Vibrational levels v = 0 to 6 of ¹³³Cs⁶⁵Cu

The ¹Σ⁺ state of ¹³³Cs⁶⁵Cu, not rotating, is modelled in cm⁻¹ on the whole line by

H = −0.1633 d²/dx² + V, V = 14180y² + 100y³ + 1100y⁴ − 2200y⁵ + 1700y⁶, y = 1 − e⁻ˣ < 1.

Here x = 0.65(r − 3.25) for a bond length r in Å, and the reduced mass 43.619 u gives the kinetic coefficient K = 0.1633. V was fitted to CCSD(T)/def2-TZVPP energies from 2.82 to 3.78 Å (rms error 0.2 cm⁻¹ about its unrounded minimum) and made to keep a single well outside that range; the rounded numbers define H.

Enclose the eigenvalues E₀ < … < E₆. Could a single Morse curve have these 7 levels? All claims are about this model, not about experiment.

Bounds, including derived ones and any figure marked "at least", are rounded outwards (lower ones down, upper ones up). Unless stated otherwise, widths and differences come from the printed numbers.

A lower bound on E₆ from a trial function needs one on E₇ first. The Morse curve M = 14200y² − 0.2 lies under V, since V − M ≈ 0.2 − 20y² + 100y³ + 1100y⁴ − 2200y⁵ + 1700y⁶ is never negative for y ≤ 1 (Sturm's theorem). Its levels, 96.30909(v + ½) − 0.1633(v + ½)² − 0.2, are lower bounds by the min–max principle: E₀ ≥ 47.9, E₁ ≥ 143.8, E₂ ≥ 239.5, E₃ ≥ 334.8, E₄ ≥ 429.8, E₅ ≥ 524.5, E₆ ≥ 618.9 and E₇ ≥ 712.9.

As trial functions take φ_v = exp(−(294.707 − v)x − 295.2e⁻ˣ) L_v^(589.414 − 2v)(590.4e⁻ˣ), with L a Laguerre polynomial. They are the eigenfunctions of a Morse curve close to 14230(y + 2.37×10⁻⁵)², and their mean energies ε and variances σ² are rational. Kato's inequalities, ε − σ²/(β − ε) ≤ E_v ≤ ε + σ²/(ε − α) for E_(v−1) ≤ α < ε < β ≤ E_(v+1), pass each level's best bound so far to its neighbour. Going down, the first step is 619.5296071 − 0.0984075/(712.9 − 619.5296071) for E₆. Going up from E₀ ≤ 48.089792, the first step is 144.0459947 + 0.018623/95.9562027 for E₁.

v | ε | σ² | lower | upper
0 | 48.0897913 | 0.009305 | 48.089694 | 48.089792
1 | 144.0459947 | 0.018623 | 144.045800 | 144.046189
2 | 239.7162692 | 0.031465 | 239.715939 | 239.716599
3 | 335.1001890 | 0.040274 | 335.099765 | 335.100612
4 | 430.1973313 | 0.045706 | 430.196849 | 430.197812
5 | 525.0072763 | 0.058030 | 525.006662 | 525.007889
6 | 619.5296071 | 0.0984075 | 619.528553 | 619.530649

Lehmann's method uses all functions at once: if (H − λ)(H − 712.9) is negative on a j-dimensional space, at least j levels lie between λ and 712.9, and as at most 7 lie below that, E_(7−j) > λ. Take exp(−(288.707 + k)x − 295.2e⁻ˣ) for k = 0, …, N − 1, which span φ₀ to φ₆ at N = 7. With Ritz values from above, the widths for some of the levels, in parts per million of the fundamental (95.96 cm⁻¹), are as follows. The first row is the table above, and the others are taken before rounding. Only the first row's time includes optimizing the exponents.

functions | E₀ | E₁ | E₃ | E₄ | E₅ | E₆ | time
one each | 1.0 | 4.1 | 8.8 | 10 | 13 | 22 | 800 ms
N = 7 | <0.001 | 0.0011 | 0.26 | 0.84 | 2.4 | 10 | 8 ms
N = 11 | <0.001 | <0.001 | <0.001 | <0.001 | 0.0013 | 0.081 | 10 ms
N = 15 | <0.001 | <0.001 | <0.001 | <0.001 | <0.001 | <0.001 | 10 ms

For v = 4, ε is provably below E_v (by 1.7×10⁻⁵), so the mean alone would have been a false upper bound. The best of these enclosures for ¹³³Cs⁶⁵Cu, rounded outwards, are:

v | E_v | E_v − 2E_(v−1) + E_(v−2)
0 | [48.089742, 48.089743] | –
1 | [144.045907, 144.045908] | –
2 | [239.716206, 239.716207] | [−0.285868, −0.285864]
3 | [335.100177, 335.100178] | [−0.286330, −0.286326]
4 | [430.197348, 430.197349] | [−0.286802, −0.286798]
5 | [525.007248, 525.007249] | [−0.287273, −0.287269]
6 | [619.529395, 619.529396] | [−0.287755, −0.287751]

A Morse spectrum has equal second differences, so these levels are not one. Extrapolating it from the lowest three gives 15E₂ − 24E₁ + 10E₀ for v = 6. That lies in [619.538718, 619.538767], and is too high by at least 0.0093 cm⁻¹.

Gaps and ratios use the printed bounds unless stated. Intermediate decimals and uncertified values are each rounded from full precision.